Raising a lower bound one three-body moment at a time: 4 electrons in 6 orbitals of the molecule [NH2][Na] with the three bonds at N each 16° out of plane

The molecule H₂NNa (SMILES [NH2][Na]), with the three bonds at N each 16° out of plane. Its heavy atoms lie in the xy plane. Bond lengths in Å: N–H3 1.02. We keep 4 electrons in 6 atom-centred combinations of RHF/6-31G orbitals, and freeze the other 16. They are 1 = sp(N→H3), 2 = s(H3), 3 = p(N), 4 = sp(Na), 5 = pz(Na), 6 = p(Na).

Let a_p and b_p remove an up and a down electron from orbital p, and E_pq = a_p†a_q + b_p†b_q. Then H = Σ h_pq E_pq + ½ Σ (pq|rs) (E_pq E_rs − δ_qr E_ps) is defined by these rounded integrals, with h_pq = h_qp and (pq|rs) = (qp|rs) = (rs|pq). Any others are set to zero. That can drop small repulsion integrals, apart from their mean field, which we add to h. With that and the rounding, this H is only a model of the active space. Energies are in millihartree.
h11 = −2188, h22 = −1552, h33 = −1852, h44 = −558, h55 = −566, h66 = −579, h12 = −441, h13 = −22, h14 = 18, h15 = −25, h16 = 3, h23 = −1, h24 = 42, h25 = −33, h26 = 24, h34 = 10, h35 = 1, h36 = −46, h45 = −7, h46 = 10, h56 = 5
(11|11) = 921, (11|22) = 518, (11|33) = 654, (11|44) = 146, (11|55) = 162, (11|66) = 166, (22|22) = 819, (22|33) = 390, (22|44) = 126, (22|55) = 146, (22|66) = 149, (33|33) = 627, (33|44) = 148, (33|55) = 161, (33|66) = 169, (44|44) = 226, (44|55) = 170, (44|66) = 169, (55|55) = 173, (55|66) = 153, (66|66) = 175
(12|12) = 15, (13|13) = 60, (23|23) = 6, (36|36) = 3, (45|45) = 26, (46|46) = 25, (56|56) = 10
(11|12) = −8, (11|13) = 10, (11|14) = −2, (11|15) = −5, (11|16) = 2, (11|23) = −2, (11|24) = −10, (11|25) = 3, (11|26) = −2, (11|34) = 3, (11|36) = −5, (11|45) = 3, (22|12) = 26, (22|13) = 5, (22|14) = −2, (22|23) = −9, (22|24) = −10, (22|35) = −2, (22|36) = 7, (22|45) = 6, (22|46) = −4, (22|56) = −4, (33|12) = −14, (33|13) = 11, (33|24) = −9, (33|25) = 3, (33|26) = −2, (33|46) = −2, (44|13) = −3, (44|24) = 3, (44|25) = −2, (44|34) = 2, (55|13) = −3, (55|36) = 2, (55|46) = −2, (66|13) = −4, (66|23) = −2, (66|36) = 3, (66|46) = −6
(12|36) = 2, (13|16) = −2, (13|23) = 5, (13|34) = −3, (13|36) = −3, (13|46) = 2, (34|46) = −2, (45|56) = −2

E₀ is the lowest energy of this finite-basis H for N↑ = 2 up and N↓ = 2 down electrons. Write u_p = a_p†a_p and d_p = b_p†b_p for the occupations. ⟨H⟩ is linear in the moments, the expectation values of normal-ordered products, which make up the reduced density matrices (RDMs). As H is real, we can take the state to be real, so that a product and its adjoint have the same moment. We also average every state over exchanging up and down, so that ⟨d1⟩ = ⟨u1⟩ and so on. Minimizing ⟨H⟩ over all values of the moments that meet a chosen set of necessary conditions is a semidefinite program, and gives a lower bound (the variational 2-RDM method, or bootstrap).

The N-representability conditions that we impose are:
- Sum rules: ⟨(N↑ − 2)X⟩ = ⟨(N↓ − 2)X⟩ = 0, where X is 1, a_p†a_q or b_p†b_q.
- Products of occupations have the moments of some probability distribution over determinants. Any other moment has the box bounds ±0.5.
- The square O†O has ⟨O†O⟩ ≥ 0 for every real combination O of the operators in a chosen basis, so that their moment matrix ⟨A†B⟩ is positive semidefinite. It has a block for each way of changing N↑ and N↓, up to exchanging them: a†a (with b†b and 1), a†b, aa, ba, a†a†, a†b†, a and a†. Complete blocks give the P (pair), Q (hole pair) and G (particle–hole) conditions.

This H is small enough to diagonalize, so we do that first. To make a trial state, we take the main kets of the exact lowest state, and optimize and round their amplitudes. This trial state, which we don't normalize, gives an upper bound. In its kets, pq creates the singlet pair a_p†b_q† + a_q†b_p†, and pp creates a_p†b_p†.
ψ = 500|12 33⟩ + 481|11 33⟩ + 356|22 33⟩ + 173|11 36⟩ + 153|12 36⟩ − 89|11 34⟩ + 85|22 36⟩ − 78|12 34⟩ + 48|15 33⟩ − 44|22 34⟩ + 40|25 33⟩ − 29|14 33⟩ − 26|16 33⟩ − 25|24 33⟩ + 22|11 66⟩ − 22|26 33⟩ − 14|11 22⟩ + 14|12 66⟩ + 11|15 36⟩ − 10|11 46⟩ + 9|13 26⟩ − 9|14 36⟩ + 8|25 36⟩ − 7|12 46⟩ + 6|13 66⟩ − 6|15 34⟩ + 6|22 66⟩ − 6|24 36⟩ − 4|13 24⟩ + 4|23 66⟩ − 4|25 34⟩ − 3|22 46⟩
Its energy is U ≈ −5079.029, and its correlation energy, counted from the determinant of its most occupied natural orbitals, is 23. The orbitals hold 1.15, 0.84, 1.81, 0.04, 0.01 and 0.16 electrons, each rounded separately. By the gap we mean U minus the lower bound, and by a gain or loss a rise or fall of the lower bound.

Let T be a product that moves one or two electrons, and let Π project on a pattern of occupations of some spin orbitals that T leaves alone, its spectators. The Cauchy–Schwarz inequality gives |⟨ΠT⟩| ≤ √(⟨ΠT†T⟩⟨ΠTT†⟩), which is the condition from a 2×2 moment matrix. For T = a1†a2, say, T†T = u2(1 − u1) and TT† = u1(1 − u2). So the right side has the probabilities of the determinants that ΠT acts on and leads to, and our distribution gives both. With one spectator for a T that moves two electrons, or two for a T that moves one, the left sides for all the patterns share a single new three-body moment z: the average of T times the spectators' occupations. Each confines z to an interval, and if the intervals don't meet, the minimizer is ruled out.

We start with these operators in the basis:
Complete blocks: a†a, a†b
The bound is then −5082.57.

At each step we add one three-body moment with its inequalities. A candidate's conflict is the highest lower end of its intervals minus the lowest upper end, which is never positive in a true state. We work it out for every new moment whose patterns can all occur. Where it is positive, we shortlist the moments with the largest conflicts, the best by a cheap score that uses ψ, and a few at random. We try each candidate by solving again, and keep the best. Those that we show or work through are picked afterwards: the winner, and a random sample of the others. Choices are made before rounding, and ties or very near ties are broken arbitrarily. Gains, losses and computed bounds follow from the rounded gaps, so a very small gain or loss shows as zero. Moments, matrix entries, weights and other diagnostics are each rounded from unrounded values, so they can disagree in the last digits, or show as zero when small. Numbers are computed in floating point unless they are called proved. Proved bounds are rounded outwards, and the windows between them come from the printed numbers, as do percentages. By the minimizer we mean the optimal moments, taken near their analytic centre if they aren't unique.

Step 1. The gap is 3.54. We try 15 candidates, and show 10.
The off-diagonal moments that lower the minimizer's energy most, relative to ψ, are ⟨a1†b1†b3a3⟩ = −0.034 (−0.005 in ψ; coefficient 120 in ⟨H⟩, counting every term with this moment), ⟨a3†a6⟩ = 0.259 (0.255 in ψ; coefficient −184 in ⟨H⟩), ⟨a2†a4⟩ = −0.0282 (−0.0251 in ψ; coefficient 168 in ⟨H⟩) and ⟨a3†a4⟩ = −0.142 (−0.129 in ψ; coefficient 40 in ⟨H⟩).
The minimizer's likeliest determinants, leaving out mirror images, have these probabilities (and in ψ): u1u3d2d3 0.23 (0.23), u1u3d1d3 0.20 (0.21), u2u3d2d3 0.10 (0.12), u1u3d1d6 0.032 (0.028), u1u3d2d6 0.020 (0.022), u1u6d2d3 0.020 (0.019), u2u3d2d6 0.011 (0.0067).
(a) Take T = a1†a3 and z = ⟨u6d4T⟩. The minimizer has ⟨T⟩ = 0.00015 (0.0030 in ψ; coefficient −88 in ⟨H⟩), ⟨u6T⟩ = 0.00823 (0.0073 in ψ; coefficient −16 in ⟨H⟩) and ⟨d4T⟩ = 0.00026 (0.00009 in ψ; coefficient −12 in ⟨H⟩).
For u6 = 1 and d4 = 1, |z| ≤ √(0 × 0.000046) = 0.00000.
For u6 = 1 and d4 = 0, |⟨u6T⟩ − z| ≤ √(0.001024 × 0.05192) = 0.00729, so 0.00094 ≤ z ≤ 0.01552.
For u6 = 0 and d4 = 1, |⟨d4T⟩ − z| ≤ √(0.01067 × 0.000130) = 0.00118, so −0.00092 ≤ z ≤ 0.00144.
For u6 = 0 and d4 = 0, |⟨T⟩ − ⟨u6T⟩ − ⟨d4T⟩ + z| ≤ √(0.3737 × 0.01691) = 0.07949, so −0.07115 ≤ z ≤ 0.08783.
The conflict is 0.00094, and adding z gains 0.01.
(b) Take T = a4†b6†b4a6 and z = ⟨u3T⟩. The minimizer has ⟨T⟩ = −0.00075 (0.0002 in ψ; coefficient 50 in ⟨H⟩).
For u3 = 1, |z| ≤ √(0 × 0) = 0.00000.
For u3 = 0, |⟨T⟩ − z| ≤ √(0.000091 × 0.000091) = 0.00009, so −0.00084 ≤ z ≤ −0.00066.
The conflict is 0.00066, and adding z gains 0.01.
Other candidates:
T | spectators | conflict | gain
a1†a2 | u3, d2 | 0.0057 | 0.20
a1†a2 | d2, d3 | 0.0059 | 0.26
a1†b1†b3a3 | u2 | 0.028 | 1.35
a1†b1†b3a3 | u5 | 0.027 | 0.80
a1†b1†b3a3 | u6 | 0.027 | 1.10
a2†b2†b3a3 | u1 | 0.033 | 0.98
a2†b2†b3a3 | u4 | 0.031 | 0.67
a2†b2†b3a3 | u5 | 0.031 | 0.64
We keep T = a1†b1†b3a3 with spectator u2.

Step 2. The gap is 2.192. We try 21 candidates, and show 8.
(a) Take T = a1†a2 and z = ⟨u3d2T⟩. The minimizer has ⟨T⟩ = 0.4800 (0.4811 in ψ; coefficient −1764 in ⟨H⟩), ⟨u3T⟩ = 0.4309 (0.435 in ψ; coefficient −76 in ⟨H⟩) and ⟨d2T⟩ = 0.1934 (0.1945 in ψ; coefficient 104 in ⟨H⟩).
For u3 = 1 and d2 = 1, |z| ≤ √(0.1333 × 0.2466) = 0.1813.
For u3 = 1 and d2 = 0, |⟨u3T⟩ − z| ≤ √(0.2453 × 0.2596) = 0.2523, so 0.1786 ≤ z ≤ 0.6832.
For u3 = 0 and d2 = 1, |⟨d2T⟩ − z| ≤ √(0 × 0.038) = 0.0000, so 0.1934 ≤ z ≤ 0.1934.
For u3 = 0 and d2 = 0, |⟨T⟩ − ⟨u3T⟩ − ⟨d2T⟩ + z| ≤ √(0.0409 × 0.02757) = 0.0336, so 0.1107 ≤ z ≤ 0.1779.
The conflict is 0.0155, and adding z gains 0.074.
(b) Take T = a2†b2†b3a3 and z = ⟨u1T⟩. The minimizer has ⟨T⟩ = −0.023 (−0.006 in ψ; coefficient 12 in ⟨H⟩).
For u1 = 1, |z| ≤ √(0.23 × 0) = 0.000.
For u1 = 0, |⟨T⟩ − z| ≤ √(0.0043 × 0) = 0.000, so −0.023 ≤ z ≤ −0.023.
The conflict is 0.023, and adding z gains 0.261.
Other candidates:
T | spectators | conflict | gain
a1†a2 | u6, d1 | 0.011 | 0.054
a1†a2 | d1, d6 | 0.011 | 0.063
a1†a2 | d2, d3 | 0.017 | 0.082
a1†a3†a6a2 | d2 | 0.024 | 0.039
a1†b3†b6a2 | d1 | 0.026 | 0.045
a1†b3†b6a2 | d2 | 0.025 | 0.044
We keep T = a2†b2†b3a3 with spectator u1.

Step 3. The gap is 1.931. We try 19 candidates, and show 8.
Off the diagonal, the energy is lowered most by ⟨a1†b1†b3a3⟩ = −0.013 (−0.005 in ψ; coefficient 120 in ⟨H⟩), ⟨a3†a6⟩ = 0.259 (0.255 in ψ; coefficient −184 in ⟨H⟩), ⟨a2†a4⟩ = −0.0283 (−0.0251 in ψ; coefficient 168 in ⟨H⟩) and ⟨a3†a4⟩ = −0.141 (−0.129 in ψ; coefficient 40 in ⟨H⟩).
(a) Take T = a1†a3†a6a2 and z = ⟨d2T⟩. The minimizer has ⟨T⟩ = 0.1142 (0.1120 in ψ; coefficient 8 in ⟨H⟩).
For d2 = 1, |z| ≤ √(0.000114 × 0.248) = 0.0053.
For d2 = 0, |⟨T⟩ − z| ≤ √(0.03087 × 0.2591) = 0.0894, so 0.0248 ≤ z ≤ 0.2036.
The conflict is 0.0195, and adding z gains 0.025.
(b) Take T = a1†b3†b6a2 and z = ⟨d1T⟩. The minimizer has ⟨T⟩ = 0.110 (0.1078 in ψ; coefficient 8 in ⟨H⟩).
For d1 = 1, |z| ≤ √(0.0280 × 0.255) = 0.084.
For d1 = 0, |⟨T⟩ − z| ≤ √(0.00011 × 0.25) = 0.005, so 0.105 ≤ z ≤ 0.115.
The conflict is 0.021, and adding z gains 0.027.
Other candidates:
T | spectators | conflict | gain
a1†a2 | u3, d1 | 0.012 | 0.052
a1†a2 | u6, d2 | 0.010 | 0.036
a1†a2 | d1, d3 | 0.013 | 0.059
a3†a6 | u1, d2 | 0.013 | 0.023
a1†a3†a6a2 | d1 | 0.020 | 0.026
a1†b2†b5a2 | u3 | 0.00090 | 0.001
We keep T = a1†a2 with spectators d1 and d3.

Step 4. The gap is 1.872. We try 21 candidates, and show 9.
The minimizer's likeliest determinants, leaving out mirror images, have these probabilities (and in ψ): u1u3d2d3 0.22 (0.23), u1u3d1d3 0.21 (0.21), u2u3d2d3 0.12 (0.12), u1u3d1d6 0.027 (0.028), u1u3d2d6 0.025 (0.022), u1u6d2d3 0.022 (0.019), u1u3d1d4 0.0091 (0.0073).
(a) Take T = a3†b3†b6a6 and z = ⟨u1T⟩. The minimizer has ⟨T⟩ = 0.0223 (0.0247 in ψ; coefficient 6 in ⟨H⟩).
For u1 = 1, |z| ≤ √(0.000090 × 0.438) = 0.0063.
For u1 = 0, |⟨T⟩ − z| ≤ √(0.000055 × 0.348) = 0.0044, so 0.0179 ≤ z ≤ 0.0267.
The conflict is 0.0116, and adding z gains 0.018.
(b) Take T = a4†b5†b4a5 and z = ⟨u3T⟩. The minimizer has ⟨T⟩ = −0.00030 (0.00000 in ψ; coefficient 52 in ⟨H⟩).
For u3 = 1, |z| ≤ √(0 × 0) = 0.00000.
For u3 = 0, |⟨T⟩ − z| ≤ √(0 × 0) = 0.00000, so −0.00030 ≤ z ≤ −0.00030.
The conflict is 0.00030, and adding z gains 0.010.
Other candidates:
T | spectators | conflict | gain
a1†a6 | u2, d3 | 0.0093 | 0.102
a1†a6 | u2, d6 | 0.0090 | 0.108
a2†a6 | u1, d1 | 0.0071 | 0.097
a2†a6 | u3, d5 | 0.0062 | 0.073
a3†a6†a5a4 | d3 | 0.00031 | 0.002
a3†b3†b6a6 | u4 | 0.012 | 0.018
a3†b3†b6a6 | u5 | 0.012 | 0.018
We keep T = a1†a6 with spectators u2 and d6.

Step 5. The gap is 1.764. We try 19 candidates, and show 9.
Off the diagonal, the energy is lowered most by ⟨a1†b1†b3a3⟩ = −0.012 (−0.005 in ψ; coefficient 120 in ⟨H⟩), ⟨a2†a4⟩ = −0.0283 (−0.0251 in ψ; coefficient 168 in ⟨H⟩), ⟨a3†a4⟩ = −0.141 (−0.129 in ψ; coefficient 40 in ⟨H⟩) and ⟨a3†a6⟩ = 0.2573 (0.2549 in ψ; coefficient −184 in ⟨H⟩).
(a) Take T = a2†a4 and z = ⟨u1d3T⟩. The minimizer has ⟨T⟩ = −0.0283 (−0.0251 in ψ; coefficient 168 in ⟨H⟩), ⟨u1T⟩ = −0.0011 (0.0000 in ψ; coefficient −40 in ⟨H⟩) and ⟨d3T⟩ = −0.0268 (−0.0234 in ψ; coefficient −36 in ⟨H⟩).
For u1 = 1 and d3 = 1, |z| ≤ √(0.0151 × 0.00024) = 0.0019.
For u1 = 1 and d3 = 0, |⟨u1T⟩ − z| ≤ √(0.00027 × 0.00085) = 0.0005, so −0.0016 ≤ z ≤ −0.0006.
For u1 = 0 and d3 = 1, |⟨d3T⟩ − z| ≤ √(0.001176 × 0.374) = 0.0210, so −0.0478 ≤ z ≤ −0.0058.
For u1 = 0 and d3 = 0, |⟨T⟩ − ⟨u1T⟩ − ⟨d3T⟩ + z| ≤ √(0.000057 × 0.036) = 0.0014, so −0.0010 ≤ z ≤ 0.0018.
The conflict is 0.0048, and adding z gains 0.079.
(b) Take T = a3†a6 and z = ⟨d2d6T⟩. The minimizer has ⟨T⟩ = 0.2573 (0.2549 in ψ; coefficient −184 in ⟨H⟩), ⟨d2T⟩ = 0.0986 (0.0982 in ψ; coefficient 28 in ⟨H⟩) and ⟨d6T⟩ = 0.0083 (0.00807 in ψ; coefficient 12 in ⟨H⟩).
For d2 = 1 and d6 = 1, |z| ≤ √(0.000172 × 0.030) = 0.0023.
For d2 = 1 and d6 = 0, |⟨d2T⟩ − z| ≤ √(0.02754 × 0.3527) = 0.0986, so 0.0000 ≤ z ≤ 0.1972.
For d2 = 0 and d6 = 1, |⟨d6T⟩ − z| ≤ √(0.000026 × 0.050) = 0.0011, so 0.0072 ≤ z ≤ 0.0094.
For d2 = 0 and d6 = 0, |⟨T⟩ − ⟨d2T⟩ − ⟨d6T⟩ + z| ≤ √(0.05230 × 0.4590) = 0.1549, so −0.3053 ≤ z ≤ 0.0045.
The conflict is 0.0049, and adding z gains 0.016.
Other candidates:
T | spectators | conflict | gain
a1†a4 | u2, d6 | 0.0068 | 0.095
a2†a4 | u1, d4 | 0.0050 | 0.086
a2†a4 | u1, d5 | 0.0049 | 0.079
a3†a6 | u5, d6 | 0.0043 | 0.062
a3†a6 | d1, d6 | 0.0058 | 0.016
a1†a3†a6a5 | d3 | 0.012 | 0.035
a3†b6†b5a5 | d3 | 0.00067 | 0.000
We keep T = a1†a4 with spectators u2 and d6.

Step 6. The gap is 1.669. We try 17 candidates, and show 6.
(a) Take T = a1†a5 and z = ⟨u2d3T⟩. The minimizer has ⟨T⟩ = 0.0504 (0.0472 in ψ; coefficient −100 in ⟨H⟩), ⟨u2T⟩ = −0.0001 (0.00000 in ψ; coefficient 0 in ⟨H⟩) and ⟨d3T⟩ = 0.0475 (0.044 in ψ; coefficient 0 in ⟨H⟩).
For u2 = 1 and d3 = 1, |z| ≤ √(0.00060 × 0.000062) = 0.0002.
For u2 = 1 and d3 = 0, |⟨u2T⟩ − z| ≤ √(0 × 0.00086) = 0.0000, so −0.0001 ≤ z ≤ −0.0001.
For u2 = 0 and d3 = 1, |⟨d3T⟩ − z| ≤ √(0.004169 × 0.503) = 0.0458, so 0.0017 ≤ z ≤ 0.0933.
For u2 = 0 and d3 = 0, |⟨T⟩ − ⟨u2T⟩ − ⟨d3T⟩ + z| ≤ √(0 × 0.069) = 0.0000, so −0.0030 ≤ z ≤ −0.0030.
The conflict is 0.0047, and adding z gains 0.074.
(b) Take T = a2†a5 and z = ⟨u3d3T⟩. The minimizer has ⟨T⟩ = 0.04362 (0.0409 in ψ; coefficient −132 in ⟨H⟩), ⟨u3T⟩ = 0.03971 (0.0381 in ψ; coefficient 12 in ⟨H⟩) and ⟨d3T⟩ = 0.04142 (0.0382 in ψ; coefficient 12 in ⟨H⟩).
For u3 = 1 and d3 = 1, |z| ≤ √(0.004169 × 0.3439) = 0.03786.
For u3 = 1 and d3 = 0, |⟨u3T⟩ − z| ≤ √(0 × 0.036) = 0.00000, so 0.03971 ≤ z ≤ 0.03971.
For u3 = 0 and d3 = 1, |⟨d3T⟩ − z| ≤ √(0.0003715 × 0.0390) = 0.00381, so 0.03761 ≤ z ≤ 0.04523.
For u3 = 0 and d3 = 0, |⟨T⟩ − ⟨u3T⟩ − ⟨d3T⟩ + z| ≤ √(0.000173 × 0.00111) = 0.00044, so 0.03707 ≤ z ≤ 0.03795.
The conflict is 0.00185, and adding z gains 0.012.
Other candidates:
T | spectators | conflict | gain
a3†a6 | u1, d6 | 0.0043 | 0.013
a3†a6 | d1, d6 | 0.0053 | 0.013
a3†b3†b6a6 | u2 | 0.016 | 0.010
a3†b3†b6a6 | u4 | 0.011 | 0.011
We keep T = a1†a5 with spectators u2 and d3.

Step 7. The gap is 1.595. We try 21 candidates, and show 7.
Off the diagonal, the energy is lowered most by ⟨a1†b1†b3a3⟩ = −0.010 (−0.005 in ψ; coefficient 120 in ⟨H⟩), ⟨a3†a6⟩ = 0.2580 (0.2549 in ψ; coefficient −184 in ⟨H⟩), ⟨a2†a4⟩ = −0.0283 (−0.0251 in ψ; coefficient 168 in ⟨H⟩) and ⟨a3†a4⟩ = −0.140 (−0.129 in ψ; coefficient 40 in ⟨H⟩).
The minimizer's likeliest determinants, leaving out mirror images, have these probabilities (and in ψ): u1u3d2d3 0.23 (0.23), u1u3d1d3 0.21 (0.21), u2u3d2d3 0.12 (0.12), u1u3d1d6 0.027 (0.028), u1u3d2d6 0.025 (0.022), u1u6d2d3 0.022 (0.019), u1u3d1d4 0.0089 (0.0073).
(a) Take T = a3†a6 and z = ⟨d4d6T⟩. The minimizer has ⟨T⟩ = 0.2580 (0.2549 in ψ; coefficient −184 in ⟨H⟩), ⟨d4T⟩ = 0.0025 (0.00231 in ψ; coefficient 0 in ⟨H⟩) and ⟨d6T⟩ = 0.0081 (0.00807 in ψ; coefficient 12 in ⟨H⟩).
For d4 = 1 and d6 = 1, |z| ≤ √(0.000039 × 0.000029) = 0.0000.
For d4 = 1 and d6 = 0, |⟨d4T⟩ − z| ≤ √(0.000218 × 0.025) = 0.0023, so 0.0002 ≤ z ≤ 0.0048.
For d4 = 0 and d6 = 1, |⟨d6T⟩ − z| ≤ √(0.000364 × 0.080) = 0.0054, so 0.0027 ≤ z ≤ 0.0135.
For d4 = 0 and d6 = 0, |⟨T⟩ − ⟨d4T⟩ − ⟨d6T⟩ + z| ≤ √(0.07956 × 0.7890) = 0.2505, so −0.4979 ≤ z ≤ 0.0031.
The conflict is 0.0027, and adding z gains 0.032.
(b) Take T = a2†b4†b5a5 and z = ⟨u4T⟩. The minimizer has ⟨T⟩ = 0.00034 (0.00000 in ψ; coefficient 0 in ⟨H⟩).
For u4 = 1, |z| ≤ √(0 × 0) = 0.00000.
For u4 = 0, |⟨T⟩ − z| ≤ √(0.000000000008 × 0.0091) = 0.00000, so 0.00034 ≤ z ≤ 0.00034.
The conflict is 0.00034, and adding z gains 0.000.
Other candidates:
T | spectators | conflict | gain
a1†a3 | u2, d3 | 0.0067 | 0.010
a3†a6 | u1, d6 | 0.0026 | 0.010
a3†a6 | u4, d6 | 0.0027 | 0.014
a3†a6 | d5, d6 | 0.0024 | 0.027
a3†b4†b6a6 | u2 | 0.0011 | 0.005
We keep T = a3†a6 with spectators d4 and d6.

Step 8. The gap is 1.563. We try 21 candidates, and show 9.
(a) Take T = a1†a5 and z = ⟨u3d6T⟩. The minimizer has ⟨T⟩ = 0.0504 (0.0472 in ψ; coefficient −100 in ⟨H⟩), ⟨u3T⟩ = 0.0455 (0.0436 in ψ; coefficient 0 in ⟨H⟩) and ⟨d6T⟩ = 0.0028 (0.00290 in ψ; coefficient 0 in ⟨H⟩).
For u3 = 1 and d6 = 1, |z| ≤ √(0 × 0.052) = 0.0000.
For u3 = 1 and d6 = 0, |⟨u3T⟩ − z| ≤ √(0.004379 × 0.456) = 0.0447, so 0.0008 ≤ z ≤ 0.0902.
For u3 = 0 and d6 = 1, |⟨d6T⟩ − z| ≤ √(0 × 0.0011) = 0.0000, so 0.0028 ≤ z ≤ 0.0028.
For u3 = 0 and d6 = 0, |⟨T⟩ − ⟨u3T⟩ − ⟨d6T⟩ + z| ≤ √(0.000339 × 0.064) = 0.0047, so −0.0068 ≤ z ≤ 0.0026.
The conflict is 0.0028, and adding z gains 0.027.
(b) Take T = a1†b3†b6a5 and z = ⟨u6T⟩. The minimizer has ⟨T⟩ = 0.0086 (0.008604 in ψ; coefficient 0 in ⟨H⟩).
For u6 = 1, |z| ≤ √(0 × 0.049) = 0.0000.
For u6 = 0, |⟨T⟩ − z| ≤ √(0 × 0.45) = 0.0000, so 0.0086 ≤ z ≤ 0.0086.
The conflict is 0.0086, and adding z gains 0.019.
Other candidates:
T | spectators | conflict | gain
a1†a5 | u2, d6 | 0.0028 | 0.021
a1†a5 | u4, d6 | 0.0028 | 0.023
a1†a5 | u6, d6 | 0.0028 | 0.027
a3†a4 | d1, d4 | 0.0016 | 0.011
a1†b3†b6a5 | u2 | 0.0086 | 0.021
a1†b3†b6a5 | d1 | 0.0086 | 0.017
a2†b6†b4a4 | d1 | 0.00062 | 0.001
We keep T = a1†a5 with spectators u3 and d6.

Step 9. The gap is 1.536. We try 15 candidates, and show 10.
Off the diagonal, the energy is lowered most by ⟨a2†a4⟩ = −0.0284 (−0.0251 in ψ; coefficient 168 in ⟨H⟩), ⟨a1†b1†b3a3⟩ = −0.009 (−0.005 in ψ; coefficient 120 in ⟨H⟩), ⟨a3†a6⟩ = 0.2578 (0.2549 in ψ; coefficient −184 in ⟨H⟩) and ⟨a3†a4⟩ = −0.140 (−0.129 in ψ; coefficient 40 in ⟨H⟩).
(a) Take T = a1†a2 and z = ⟨d1d6T⟩. The minimizer has ⟨T⟩ = 0.48010 (0.4811 in ψ; coefficient −1764 in ⟨H⟩), ⟨d1T⟩ = 0.28328 (0.283247 in ψ; coefficient −32 in ⟨H⟩) and ⟨d6T⟩ = 0.03722 (0.0362 in ψ; coefficient 0 in ⟨H⟩).
For d1 = 1 and d6 = 1, |z| ≤ √(0.02189 × 0.02743) = 0.02450.
For d1 = 1 and d6 = 0, |⟨d1T⟩ − z| ≤ √(0.2620 × 0.2571) = 0.25954, so 0.02374 ≤ z ≤ 0.54282.
For d1 = 0 and d6 = 1, |⟨d6T⟩ − z| ≤ √(0.005744 × 0.02555) = 0.01211, so 0.02511 ≤ z ≤ 0.04933.
For d1 = 0 and d6 = 0, |⟨T⟩ − ⟨d1T⟩ − ⟨d6T⟩ + z| ≤ √(0.1298 × 0.2626) = 0.18462, so −0.34422 ≤ z ≤ 0.02502.
The conflict is 0.00061, and adding z gains 0.000.
(b) Take T = a3†b3†b4a4 and z = ⟨u5T⟩. The minimizer has ⟨T⟩ = 0.0074 (0.000 in ψ; coefficient 0 in ⟨H⟩).
For u5 = 1, |z| ≤ √(0 × 0.0042) = 0.0000.
For u5 = 0, |⟨T⟩ − z| ≤ √(0 × 0.79) = 0.0000, so 0.0074 ≤ z ≤ 0.0074.
The conflict is 0.0074, and adding z gains 0.007.
Other candidates:
T | spectators | conflict | gain
a1†a2 | d2, d6 | 0.00069 | 0.000
a1†a3 | u2, d3 | 0.0030 | 0.001
a2†a4 | u6, d1 | 0.0013 | 0.004
a2†a5 | u3, d4 | 0.00068 | 0.006
a2†a6 | u3, d4 | 0.0016 | 0.010
a1†b1†b6a4 | d2 | 0.0064 | 0.014
a2†b3†b4a4 | u1 | 0.0033 | 0.006
a3†b3†b4a4 | u2 | 0.0074 | 0.007
We keep T = a1†b1†b6a4 with spectator d2.

With 9 three-body moments, the bound is −5080.551 and the gap is 1.522. We stop here to keep the program small. This is what each of the earlier moments is now worth:
T | spectators | gain when added | loss if removed now
a1†b1†b3a3 | u2 | 1.35 | 0.481
a2†b2†b3a3 | u1 | 0.261 | 0.159
a1†a2 | d1, d3 | 0.059 | 0.037
a1†a6 | u2, d6 | 0.108 | 0.242
a1†a4 | u2, d6 | 0.095 | 0.138
a1†a5 | u2, d3 | 0.074 | 0.074
a3†a6 | d4, d6 | 0.032 | 0.054
a1†a5 | u3, d6 | 0.027 | 0.029
For comparison, complete P, Q and G conditions with our distribution over determinants but none of these inequalities would leave a gap of 0.990. Adding the T1 and T2 conditions as well, ⟨O†O + OO†⟩ ≥ 0 for every cubic O, would leave 0.264.

The sum-of-squares certificate for the conditions that we chose, rounded to rational numbers and verified in exact arithmetic, proves E₀ ≥ −5080.552.

With the trial state, we have proved −5080.552 ≤ E₀ ≤ −5079.029, a window of 1.523, or 6.6% of ψ's correlation energy. Our earlier diagonalization gave E₀ ≈ −5079.284, so the lower bound is off by 1.268 and the upper by 0.255.